Checking a proposed bound for the XY model in a field on a star with three arms

Each site has a spin ½ with Pauli matrices X, Y, Z, and a string is a product of these. A bound on the lowest eigenvalue E₀ is claimed by adding the numbered lines. Is the proof sound, and is the claim true?
  (a) H = −3X₁X₂ − 3X₁X₃ − 3X₁X₄ − Y₁Y₂ − Y₁Y₃ − Y₁Y₄ − 4Z₁ − 4Z₂ − 4Z₃ − 4Z₄
    (1) −4Z₁ − 3X₁X₂ − Y₁Y₃ − Y₁Y₄ ≥ −3√3, as these anticommute
    (2) −4Z₂ − Y₁Y₂ ≥ −√17, as these anticommute
    (3) −3X₁X₃ − 4Z₃ ≥ −5, as these anticommute
    (4) −3X₁X₄ − 4Z₄ ≥ −5, as these anticommute
    Claim: E₀ ≥ −10 − 3√3 − √17
  (b) H = −X₁X₂ − X₁X₃ − X₁X₄ − 3Y₁Y₂ − 3Y₁Y₃ − 3Y₁Y₄ − Z₁ − Z₂ − Z₃ − Z₄
    (1) −Z₁ − X₁X₂ − 3Y₁Y₄ ≥ −√11, as these anticommute
    (2) −Z₂ ≥ −1
    (3) −3Y₁Y₂ − X₁X₃ ≥ −√10, as these anticommute
    (4) −Z₃ − 3Y₁Y₃ ≥ −√10, as these anticommute
    (5) −X₁X₄ − Z₄ ≥ −√2, as these anticommute
    Claim: E₀ ≥ −1 − √2 − 2√10 − √11
  (c) H = X₁X₂ + X₁X₃ + X₁X₄ + Y₁Y₂ + Y₁Y₃ + 2Y₁Y₄ − 5Z₁ − Z₂ − 2Z₃ − Z₄
    (1) −5Z₁ + X₁X₂ + 2Y₁Y₄ ≥ −√30, as these anticommute
    (2) −Z₂ + Y₁Y₂ + X₁X₃ ≥ −√3, as these anticommute
    (3) −2Z₃ + Y₁Y₃ ≥ −√5, as these anticommute
    (4) X₁X₄ − Z₄ ≥ −√2, as these anticommute
    Claim: E₀ ≥ −√2 − √3 − √5 − √30

Proved bounds are rounded outwards (lower ones down, upper ones up). Percentages come from the rounded numbers as printed.

(a) Line by line:
(1) Y₁Y₃ and Y₁Y₄ commute, and leave the cross term 2(−Y₁Y₃)(−Y₁Y₄) = 2Y₃Y₄. The square is 27 + 2Y₃Y₄, so the minimum is −√29, not −3√3.
(2) (−4Z₂ − Y₁Y₂)² = 17, so the minimum is −√17.
(3) (−3X₁X₃ − 4Z₃)² = 25, so the minimum is −5.
(4) (−3X₁X₄ − 4Z₄)² = 25, so the minimum is −5.
The left sides add up to H. With line (1) corrected, the argument proves only E₀ ≥ −√29 − √17 − 5 − 5 = −10 − √17 − √29 ≥ −19.5083, against the claimed −10 − 3√3 − √17 ≈ −19.3193.

For an upper bound, start from the state with Z₁ = Z₂ = Z₃ = Z₄ = 1. With c = cos θ and s = sin θ, U = exp(iθG/2) has U†PU = cP + i·sPG if P anticommutes with G. Apply U in turn for
  G = Y₁X₄, c₁ = 24/25, s₁ = −7/25
  G = X₁Y₃, c₂ = 24/25, s₂ = −7/25
  G = X₁Y₂, c₃ = 24/25, s₃ = −7/25
Only products of the fixed strings have nonzero means in the starting state, so ⟨X₁X₂⟩ = −s₃ = 7/25, ⟨X₁X₃⟩ = −s₂ = 7/25, ⟨X₁X₄⟩ = −s₁ = 7/25, ⟨Y₁Y₂⟩ = c₁c₂s₃ = −4032/15625, ⟨Y₁Y₃⟩ = c₁s₂c₃ = −4032/15625, ⟨Y₁Y₄⟩ = s₁c₂c₃ = −4032/15625, ⟨Z₁⟩ = c₁c₂c₃ = 13824/15625, ⟨Z₂⟩ = c₃ = 24/25, ⟨Z₃⟩ = c₂ = 24/25, ⟨Z₄⟩ = c₁ = 24/25. This gives ⟨H⟩ = −3·(7/25) − 3·(7/25) − 3·(7/25) + 4032/15625 + 4032/15625 + 4032/15625 − 4·(13824/15625) − 4·(24/25) − 4·(24/25) − 4·(24/25) = −16.8048. That does not contradict the claim.

On any set of mutually anticommuting strings P, Σ⟨P⟩² ≤ 1, because the operator Σ⟨P⟩P has the mean Σ⟨P⟩² and squares to that same number. These inequalities can be added with weights. The weighted sets
  5 × {X₁X₂, Z₂}
  2 × {X₁X₃, Y₁Y₂, Z₁}
  5 × {X₁X₃, Z₃}
  2 × {X₁X₄, Y₁Y₃, Z₁}
  5 × {X₁X₄, Z₄}
  2 × {X₁X₂, Y₁Y₄, Z₁}
add up to 7⟨X₁X₂⟩² + 7⟨X₁X₃⟩² + 7⟨X₁X₄⟩² + 2⟨Y₁Y₂⟩² + 2⟨Y₁Y₃⟩² + 2⟨Y₁Y₄⟩² + 6⟨Z₁⟩² + 5⟨Z₂⟩² + 5⟨Z₃⟩² + 5⟨Z₄⟩² ≤ 21. By Cauchy–Schwarz, with each squared coupling divided by its coefficient in that sum,
  ⟨H⟩² ≤ 21·(9/7 + 9/7 + 9/7 + 1/2 + 1/2 + 1/2 + 16/6 + 16/5 + 16/5 + 16/5) = 3701/10,
so E₀ ≥ −19.2380. The claim is true, though its proof was not sound.

Hence −19.2380 ≤ E₀ ≤ −16.8048, a gap of 14% of the trial energy's depth below the spectrum's mean (at 0). Numerically (uncertified) E₀ ≈ −16.9193, so the lower bound has 95% of the slack.

(b) Line by line:
(1) (−Z₁ − X₁X₂ − 3Y₁Y₄)² = 11, so the minimum is −√11.
(2) (−Z₂)² = 1, so the minimum is −1.
(3) (−3Y₁Y₂ − X₁X₃)² = 10, so the minimum is −√10.
(4) (−Z₃ − 3Y₁Y₃)² = 10, so the minimum is −√10.
(5) (−X₁X₄ − Z₄)² = 2, so the minimum is −√2.
The left sides add up to H. So the proof is sound, and E₀ ≥ −1 − √2 − 2√10 − √11 ≥ −12.0554.

For an upper bound, take these blocks side by side (unnormalized, with Z = 1 on ↑):
  4i|↑↑↑⟩ + 4|↑↑↓⟩ + 4|↑↓↑⟩ − 3i|↑↓↓⟩ + 5|↓↑↑⟩ − 3i|↓↑↓⟩ − 3i|↓↓↑⟩ − 2|↓↓↓⟩ on sites 1, 2 and 4, with ⟨X₁⟩ = 0, ⟨Y₁⟩ = −25/26, ⟨Z₁⟩ = 5/52, ⟨Z₂⟩ = ⟨Z₄⟩ = 7/26, ⟨X₁X₂⟩ = ⟨X₁X₄⟩ = 9/52, ⟨Y₁Y₂⟩ = ⟨Y₁Y₄⟩ = 49/52
  3|↑⟩ − 2i|↓⟩ on site 3, with ⟨X₃⟩ = 0, ⟨Y₃⟩ = −12/13, ⟨Z₃⟩ = 5/13
A term's mean is the product of its parts' means in the blocks. This gives ⟨H⟩ = −9/52 − 9/52 − 3·(49/52) − 3·(−25/26)·(−12/13) − 3·(49/52) − 5/52 − 7/26 − 5/13 − 7/26 = −6545/676 ≤ −9.6819.

Hence −12.0554 ≤ E₀ ≤ −9.6819, a gap of 25% of the trial energy's depth below the spectrum's mean (at 0). Numerically E₀ ≈ −10.0000, so the lower bound has 87% of the slack.

(c) Line by line:
(1) (−5Z₁ + X₁X₂ + 2Y₁Y₄)² = 30, so the minimum is −√30.
(2) Z₂ and X₁X₃ commute, and leave the cross term 2(−Z₂)(X₁X₃) = −2X₁Z₂X₃. The square is 3 − 2X₁Z₂X₃, so the minimum is −√5, not −√3.
(3) (−2Z₃ + Y₁Y₃)² = 5, so the minimum is −√5.
(4) (X₁X₄ − Z₄)² = 2, so the minimum is −√2.
The left sides add up to H. With line (2) corrected, the argument proves only E₀ ≥ −√30 − √5 − √5 − √2 = −√2 − 2√5 − √30 ≥ −11.3636, against the claimed −√2 − √3 − √5 − √30 ≈ −10.8596.

For an upper bound, take these blocks side by side:
  7|↑↑↑⟩ + |↓↑↓⟩ on sites 1, 2 and 4, with ⟨X₁⟩ = ⟨Y₁⟩ = ⟨X₁X₂⟩ = ⟨Y₁Y₂⟩ = 0, ⟨Z₁⟩ = ⟨Z₄⟩ = 24/25, ⟨Z₂⟩ = 1, ⟨X₁X₄⟩ = 7/25, ⟨Y₁Y₄⟩ = −7/25
  |↑⟩ on site 3, with ⟨X₃⟩ = ⟨Y₃⟩ = 0, ⟨Z₃⟩ = 1
This gives ⟨H⟩ = 7/25 + 2·(−7/25) − 5·(24/25) − 1 − 2 − 24/25 = −9.04. That does not contradict the claim.

The weighted sets
  1 × {Y₁Y₂, Z₂}
  1 × {X₁X₃, Z₃}
  1 × {Y₁Y₃, Z₃}
  1 × {X₁X₄, Y₁Y₂, Z₁}
  1 × {X₁X₄, Y₁Y₃, Z₁}
  2 × {X₁X₂, Y₁Y₄, Z₁}
  1 × {X₁X₃, Y₁Y₄, Z₁}
  1 × {Y₁Y₄, Z₄}
add up to 2⟨X₁X₂⟩² + 2⟨X₁X₃⟩² + 2⟨X₁X₄⟩² + 2⟨Y₁Y₂⟩² + 2⟨Y₁Y₃⟩² + 4⟨Y₁Y₄⟩² + 5⟨Z₁⟩² + ⟨Z₂⟩² + 2⟨Z₃⟩² + ⟨Z₄⟩² ≤ 9. By Cauchy–Schwarz,
  ⟨H⟩² ≤ 9·(1/2 + 1/2 + 1/2 + 1/2 + 1/2 + 4/4 + 25/5 + 1 + 4/2 + 1) = 225/2,
so E₀ ≥ −15√2/2 ≥ −10.6067. The claim is true, though its proof was not sound.

Hence −10.6067 ≤ E₀ ≤ −9.04, a gap of 17% of the trial energy's depth below the spectrum's mean (at 0). Numerically E₀ ≈ −9.0987, so the lower bound has 96% of the slack.